A ground-state mean from energy bounds: a compass model on an infinite strip of fused hexagons

Each site has a spin ½ with Pauli matrices X, Y, Z, and a string is a product of these. H is the sum of h over all shifts of the site numbers by multiples of 4. Its ground-state energy is e₀ for each copy of h. Enclose ⟨O⟩ in any ground state that those shifts leave unchanged, for
  (a) h = −2Y₁Y₂ − 3X₁X₃ − 3X₂X₄ − Z₃Z₅ − Z₄Z₆
    O = X₁X₃ + X₂X₄
  (b) h = −4Y₁Y₂ − X₁X₃ − X₂X₄ − 4Z₃Z₅ − 4Z₄Z₆
    O = Z₃Z₅ + Z₄Z₆
  (c) h = −3Y₁Y₂ − X₁X₃ − Z₂Z₄ − 3Z₃Z₅ − 3X₄X₆
    O = Z₂Z₄ + Z₃Z₅

Bounds are rounded outwards (lower ones down, upper ones up). Percentages come from the rounded numbers as printed.

(a) For an upper bound, start from the uniform mixture with X₁X₃ = X₂X₄ = 1, repeated every four sites. With c = cos θ and s = sin θ, U = exp(iθG/2) has U†PU = cP + i·sPG if P anticommutes with G. Apply U, with all its repeats, for
  G = Y₁Z₂X₄, c₁ = 24/25, s₁ = −7/25
Only products of the fixed strings have nonzero means in the starting state, so ⟨Y₁Y₂⟩ = −s₁ = 7/25, ⟨X₁X₃⟩ = ⟨X₂X₄⟩ = c₁ = 24/25, ⟨Z₃Z₅⟩ = ⟨Z₄Z₆⟩ = 0. This gives ⟨h⟩ = −2·(7/25) − 3·(24/25) − 3·(24/25) = −6.32.

From here on, consider only states that H's shifts leave unchanged, so that a string and its shifts have the same mean. If K = h + λO has ⟨K⟩ ≥ L in every such state, then in a ground state λ⟨O⟩ is at least L minus the trial energy.

For λ = 3/2, K = −2Y₁Y₂ − (3/2)X₁X₃ − (3/2)X₂X₄ − Z₃Z₅ − Z₄Z₆. On any set of mutually anticommuting strings P, Σ⟨P⟩² ≤ 1, because the operator Σ⟨P⟩P has the mean Σ⟨P⟩² and squares to that same number. These inequalities can be added with weights. The weighted sets
  1 × {Z₃Z₅, Y₅Y₆, X₅X₇}
  1 × {Z₄Z₆, Y₅Y₆, X₆X₈}
add up to 2⟨Y₁Y₂⟩² + ⟨X₁X₃⟩² + ⟨X₂X₄⟩² + ⟨Z₃Z₅⟩² + ⟨Z₄Z₆⟩² ≤ 2. By Cauchy–Schwarz, with each squared coupling divided by its coefficient in that sum,
  ⟨K⟩² ≤ 2·(4/2 + (9/4)/1 + (9/4)/1 + 1 + 1) = 17,
so ⟨O⟩ ≥ (−√17 + 6.32)/(3/2) ≥ 1.464.

For λ = −4, K = −2Y₁Y₂ − 7X₁X₃ − 7X₂X₄ − Z₃Z₅ − Z₄Z₆. The weighted sets
  1 × {Z₃Z₅, Y₅Y₆, X₅X₇}
  1 × {Z₄Z₆, Y₅Y₆, X₆X₈}
add up to 2⟨Y₁Y₂⟩² + ⟨X₁X₃⟩² + ⟨X₂X₄⟩² + ⟨Z₃Z₅⟩² + ⟨Z₄Z₆⟩² ≤ 2. By Cauchy–Schwarz,
  ⟨K⟩² ≤ 2·(4/2 + 49 + 49 + 1 + 1) = 204,
so ⟨O⟩ ≤ (√204 − 6.32)/4 ≤ 1.991.

Hence 1.464 ≤ ⟨O⟩ ≤ 1.991, which is 13% of [−2, 2]. Numerically (uncertified, on a ring of 12 sites) ⟨O⟩ ≈ 1.825.

(b) For an upper bound, start from the uniform mixture with Z₃Z₅ = Z₄Z₆ = 1, repeated every four sites. Apply U, with all its repeats, for
  G = Z₃X₅Y₆, c₁ = 15/17, s₁ = 8/17
Then ⟨Y₁Y₂⟩ = s₁ = 8/17, ⟨X₁X₃⟩ = ⟨X₂X₄⟩ = 0, ⟨Z₃Z₅⟩ = ⟨Z₄Z₆⟩ = c₁ = 15/17. This gives ⟨h⟩ = −4·(8/17) − 4·(15/17) − 4·(15/17) = −152/17 ≤ −8.9411.

For λ = 3/2, K = −4Y₁Y₂ − X₁X₃ − X₂X₄ − (5/2)Z₃Z₅ − (5/2)Z₄Z₆. The weighted sets
  1 × {Z₃Z₅, Y₅Y₆, X₅X₇}
  1 × {Z₄Z₆, Y₅Y₆, X₆X₈}
add up to 2⟨Y₁Y₂⟩² + ⟨X₁X₃⟩² + ⟨X₂X₄⟩² + ⟨Z₃Z₅⟩² + ⟨Z₄Z₆⟩² ≤ 2. By Cauchy–Schwarz,
  ⟨K⟩² ≤ 2·(16/2 + 1 + 1 + (25/4)/1 + (25/4)/1) = 45,
so ⟨O⟩ ≥ (−√45 + 8.9411)/(3/2) ≥ 1.488.

For λ = −4, K = −4Y₁Y₂ − X₁X₃ − X₂X₄ − 8Z₃Z₅ − 8Z₄Z₆. The weighted sets
  1 × {Z₃Z₅, Y₅Y₆, X₅X₇}
  1 × {Z₄Z₆, Y₅Y₆, X₆X₈}
add up to 2⟨Y₁Y₂⟩² + ⟨X₁X₃⟩² + ⟨X₂X₄⟩² + ⟨Z₃Z₅⟩² + ⟨Z₄Z₆⟩² ≤ 2. By Cauchy–Schwarz,
  ⟨K⟩² ≤ 2·(16/2 + 1 + 1 + 64 + 64) = 276,
so ⟨O⟩ ≤ (√276 − 8.9411)/4 ≤ 1.919.

Hence 1.488 ≤ ⟨O⟩ ≤ 1.919, which is 11% of [−2, 2]. Numerically ⟨O⟩ ≈ 1.751.

(c) For an upper bound, start from the uniform mixture with Z₃Z₅ = X₄X₆ = 1, repeated every four sites. Apply U, with all its repeats, for
  G = Z₃X₅Y₆, c₁ = 15/17, s₁ = 8/17
Then ⟨Y₁Y₂⟩ = s₁ = 8/17, ⟨X₁X₃⟩ = ⟨Z₂Z₄⟩ = 0, ⟨Z₃Z₅⟩ = ⟨X₄X₆⟩ = c₁ = 15/17. This gives ⟨h⟩ = −3·(8/17) − 3·(15/17) − 3·(15/17) = −114/17 ≤ −6.7058.

For λ = 3/2, K = −3Y₁Y₂ − X₁X₃ + (1/2)Z₂Z₄ − (3/2)Z₃Z₅ − 3X₄X₆. The weighted sets
  3 × {Z₃Z₅, Y₅Y₆, X₅X₇}
  5 × {X₄X₆, Y₅Y₆, Z₆Z₈}
add up to 8⟨Y₁Y₂⟩² + 3⟨X₁X₃⟩² + 5⟨Z₂Z₄⟩² + 3⟨Z₃Z₅⟩² + 5⟨X₄X₆⟩² ≤ 8. By Cauchy–Schwarz,
  ⟨K⟩² ≤ 8·(9/8 + 1/3 + (1/4)/5 + (9/4)/3 + 9/5) = 487/15,
so ⟨O⟩ ≥ (−√(487/15) + 6.7058)/(3/2) ≥ 0.671.

For λ = −3/2, K = −3Y₁Y₂ − X₁X₃ − (5/2)Z₂Z₄ − (9/2)Z₃Z₅ − 3X₄X₆. The weighted sets
  6 × {Z₃Z₅, Y₅Y₆, X₅X₇}
  5 × {X₄X₆, Y₅Y₆, Z₆Z₈}
add up to 11⟨Y₁Y₂⟩² + 6⟨X₁X₃⟩² + 5⟨Z₂Z₄⟩² + 6⟨Z₃Z₅⟩² + 5⟨X₄X₆⟩² ≤ 11. By Cauchy–Schwarz,
  ⟨K⟩² ≤ 11·(9/11 + 1/6 + (25/4)/5 + (81/4)/6 + 9/5) = 9781/120,
so ⟨O⟩ ≤ (√(9781/120) − 6.7058)/(3/2) ≤ 1.549.

Hence 0.671 ≤ ⟨O⟩ ≤ 1.549, which is 22% of [−2, 2]. Numerically ⟨O⟩ ≈ 1.063.